Boundary terms in a cluster bound for the t–J model on a chain with triangles and three sites per cell at n = 2/3

Spin-½ electrons move on an infinite one-dimensional lattice with sites A, B and C in each cell, and the operators c are projected so that no site is doubly occupied. Each cell's bonds, with the far end's cell offset in brackets, are of four types:
  α: A–B, A–C
  β: B–C
  γ: B–B(1), C–C(1)
  δ: B–C(1)
Coordination numbers are 2 for A, and 5 for B and C.

  H = Σ_bonds [−t T_ij + J(S_i·S_j − (1/4) n_i n_j)],

with T_ij = Σ_σ (c†_iσ c_jσ + h.c.), n_i = n_i↑ + n_i↓ and S_i the spin at i. Here t = 1 and J = 2. There are n = 2/3 electrons per site, or 2 per cell, and e is the ground-state energy per site.

Take the cluster A0 B0 C0 A1 B1 C1 C2, with sites numbered 1 to 7 in that order. Sites are named by position, so B1 is site B of cell 1. Which equalities between the means of equivalent operators raise its lower bound on e most, starting from equal weights?

Bounds are rounded outwards (lower ones down, upper ones up). Gaps and percentages come from the printed numbers.

Averaging a ground state over the lattice's symmetries keeps its energy and gives equivalent terms equal means. The equivalent sites are B ~ C. So if a cluster operator h has the same total coefficient, for each type of term, as one cell of H − μ Σ n_i, then 3e − 2μ = ⟨h⟩, which is at least the lowest level λ of h over all sectors of particle number and Sᶻ. Each bound has its own best μ, and a cluster's means refer to a mixture of the lowest states of h with the right density. The cluster has the bonds α 12 13 45 46, β 23 56, γ 25 36 67, δ 26 57. Equal weights give
  h = −0.5(T_12 + T_13 + T_23 + T_26 + T_45 + T_46 + T_56 + T_57) − (2/3)(T_25 + T_36 + T_67) + (S_1·S_2 + S_1·S_3 + S_2·S_3 + S_2·S_6 + S_4·S_5 + S_4·S_6 + S_5·S_6 + S_5·S_7) − 0.25(n_1 n_2 + n_1 n_3 + n_2 n_3 + n_2 n_6 + n_4 n_5 + n_4 n_6 + n_5 n_6 + n_5 n_7) + (4/3)(S_2·S_5 + S_3·S_6 + S_6·S_7) − (1/3)(n_2 n_5 + n_3 n_6 + n_6 n_7) − μ[0.5(n_1 + n_4) + 0.4(n_2 + n_3 + n_5 + n_6 + n_7)],
and e ≥ −1.9063 at μ ≈ −0.94. The largest sector has 210 states. Some of the means that should agree are (uncertified)
  T_12 0.611, T_13 0.644, T_45 0.378, T_46 0.354;
  S_1·S_2 −0.186, S_1·S_3 −0.180, S_4·S_5 −0.244, S_4·S_6 −0.165;
  n_1 n_2 0.320, n_1 n_3 0.289, n_4 n_5 0.427, n_4 n_6 0.425;
  T_23 0.505, T_56 0.342;
  S_2·S_3 −0.282, S_5·S_6 −0.064;
  n_2 n_3 0.447, n_5 n_6 0.572;
  T_25 0.153, T_36 0.245, T_67 0.412;
  S_2·S_5 −0.152, S_3·S_6 −0.085, S_6·S_7 −0.267;
  n_2 n_5 0.573, n_3 n_6 0.508, n_6 n_7 0.476;
  T_26 0.211, T_57 0.393;
  S_2·S_6 −0.046, S_5·S_7 −0.223;
  n_2 n_6 0.552, n_5 n_7 0.489;
  n_1 0.569, n_4 0.546;
  n_2 0.739, n_3 0.696, n_5 0.767, n_6 0.756, n_7 0.649.

Upper bounds come from trial states. Uncorrelated sites, filled at random, have energy −4/9. A Fermi sea with one fixed spin direction on each site in a doubled cell (hardly any net spin, densities that differ by up to 0.21 on equivalent sites) gives e ≤ −1.1750. Matrix-product states of bond dimension 16, 40 and 100 give e ≤ −1.7249, −1.7312 and −1.7319. A gap is the distance from a lower bound to −1.7319, relative to the energy −4/9 + 1.7319 ≈ 1.2875 gained over the uncorrelated sites.

If operators F and G are equivalent in the lattice, a multiple of F − G may be added to h, and the best one forces ⟨F⟩ = ⟨G⟩. We write S_ij = ½ c†_i σ c_j + h.c. (σ being the Pauli matrices). For the five types of operator whose means disagree most, among simple ones on up to three orbitals, imposing just the most violated relation gives
  T_47 − T_16, with mean 0.416: e ≥ −1.8802;
  n_2 T_13 − n_5 T_46, with mean 0.398: e ≥ −1.8899;
  n_6 T_13 − n_7 T_46, with mean 0.363: e ≥ −1.8900;
  n_1 T_23 − n_4 T_56, with mean 0.354: e ≥ −1.8838;
  n_6 T_47 − n_3 T_16, with mean 0.315: e ≥ −1.8818.
Each step below makes such trials and keeps the best, reoptimizing all coefficients. An arrow is a translation, and ~ another symmetry.
step | F | G | their sites | ⟨F⟩, ⟨G⟩ before | both after | lower bound | its rise as a share of the starting gap
1 | T_47 | T_16 | A1 C2 → A0 C1 | 0.359, −0.057 | 0.119 | −1.8802 | 15%
2 | T_67 | T_25 | C1 C2 ~ B0 B1 | 0.443, 0.118 | 0.304 | −1.8587 | 12%
3 | S_6·S_45 | S_3·S_12 | C1 A1 B1 → C0 A0 B0 | −0.149, −0.410 | −0.321 | −1.8308 | 16%
4 | n_2 T_13 | n_5 T_46 | B0 A0 C0 → B1 A1 C1 | 0.598, 0.331 | 0.412 | −1.8219 | 5.1%
5 | n_1 n_6 | n_4 n_7 | A0 C1 → A1 C2 | 0.551, 0.227 | 0.414 | −1.8168 | 2.9%
6 | n_6 T_12 | n_7 T_45 | C1 A0 B0 → C2 A1 B1 | 0.397, 0.208 | 0.347 | −1.8130 | 2.2%
7 | n_3 S_2·S_6 | n_6 S_5·S_7 | C0 B0 C1 → C1 B1 C2 | −0.010, −0.080 | −0.052 | −1.8102 | 1.6%
8 | S_4·S_6 | S_1·S_3 | A1 C1 → A0 C0 | −0.141, −0.232 | −0.146 | −1.8044 | 3.3%
9 | T_57 | T_26 | B1 C2 → B0 C1 | 0.332, 0.232 | 0.273 | −1.8025 | 1.1%
10 | S_5·S_24 | S_6·S_47 | B1 B0 A1 ~ C1 A1 C2 | 0.026, −0.029 | −0.009 | −1.8014 | 0.6%
11 | S_5·S_27 | S_6·S_27 | B1 B0 C2 ~ C1 B0 C2 | 0.008, −0.034 | −0.014 | −1.8003 | 0.6%
12 | S_2·S_35 | S_6·S_35 | B0 C0 B1 ~ C1 C0 B1 | 0.017, −0.022 | −0.007 | −1.7991 | 0.7%

At step 2 the largest mismatch, 0.338 between n_2 T_13 and n_5 T_46, would have gained 0.0118, against 0.0215 for the one kept. Steps 1, 3, 4, 5, 6, 7, 10, 11 and 12 bring in operators that h did not contain. Rounded to three decimals, the final certificate, at μ = −1.096, adds to h
  0.099(T_47 − T_16) + 0.107(T_67 − T_25) + 0.33(S_6·S_45 − S_3·S_12) + 0.397(n_2 T_13 − n_5 T_46) − 0.003(n_1 n_6 − n_4 n_7) + 0.101(n_6 T_12 − n_7 T_45) + 0.463(n_3 S_2·S_6 − n_6 S_5·S_7) + 0.588(S_4·S_6 − S_1·S_3) + 0.178(T_57 − T_26) + 0.149(S_5·S_24 − S_6·S_47) + 0.184(S_5·S_27 − S_6·S_27) + 0.186(S_2·S_35 − S_6·S_35).
With 0, 1, 2, … electrons the lowest levels are about 0.00, −1.53, −2.99, −3.189, −3.206, −3.205, −3.206, −3.205. The proved minimum gives e ≥ [−3.2056 − 1.096 × 2]/3 = −1.7992. A separate certificate, not shown, has less rounded coefficients, and its own minimum over all particle numbers gives −1.7991.

Optimizing the weights of H's terms imposes 26 relations and gives −1.7974. Whole families add to that:
family | more relations | lower bound | share of that gap closed
+ S_k·S_ij | 44 | −1.7777 | 30%
+ n_k S_i·S_j | 44 | −1.7853 | 18%
+ n_k T_ij | 44 | −1.7857 | 18%
+ T_ij | 3 | −1.7907 | 10%
+ n_k n_i n_j | 14 | −1.7948 | 4.0%
+ S_i·S_j | 3 | −1.7950 | 3.7%
+ n_i n_j | 3 | −1.7969 | 0.8%
+ the families on up to two orbitals together | 9 | −1.7898 | 12%
The single families' largest mismatches at the optimized weights are S_6·S_13 −0.007 against S_7·S_46 −0.057; n_2 S_3·S_4 0.007 against n_6 S_1·S_5 −0.013; n_6 T_47 0.080 against n_3 T_16 −0.071; T_47 0.200 against T_16 0.025; n_1 n_3 n_4 0.212 against n_1 n_4 n_5 0.193; S_1·S_6 0.064 against S_4·S_7 0.036; n_3 n_4 0.394 against n_1 n_5 0.381.

The gap 0.0579 of the bound −1.7898 splits among the terms of H by the difference of their uncertified means:
term | coefficient per site | mean in the bound | in the best trial state | part of the gap
T_ij on α bonds | −2/3 | 0.5173 | 0.5935 | −0.051
S_i·S_j on α bonds | 4/3 | −0.1614 | −0.1718 | −0.014
n_i n_j on α bonds | −1/3 | 0.3335 | 0.3105 | 0.008
T_ij on β bonds | −1/3 | 0.4197 | 0.4709 | −0.017
S_i·S_j on β bonds | 2/3 | −0.2047 | −0.2700 | −0.044
n_i n_j on β bonds | −1/6 | 0.4980 | 0.4746 | 0.004
T_ij on γ bonds | −2/3 | 0.2436 | 0.1665 | 0.051
S_i·S_j on γ bonds | 4/3 | −0.1350 | −0.0815 | 0.071
n_i n_j on γ bonds | −1/3 | 0.5263 | 0.5199 | 0.002
T_ij on δ bonds | −1/3 | 0.2962 | 0.2612 | 0.012
S_i·S_j on δ bonds | 2/3 | −0.0835 | −0.0331 | 0.034
n_i n_j on δ bonds | −1/6 | 0.5224 | 0.5133 | 0.002

Result: −1.7777 ≤ e ≤ −1.7319, a gap of 3.6%. The lower bound comes from adding the family S_k·S_ij, by a separate certificate that is not shown. The best mean-field energy found, −1.1750, is too high by 0.5569 to 0.6027.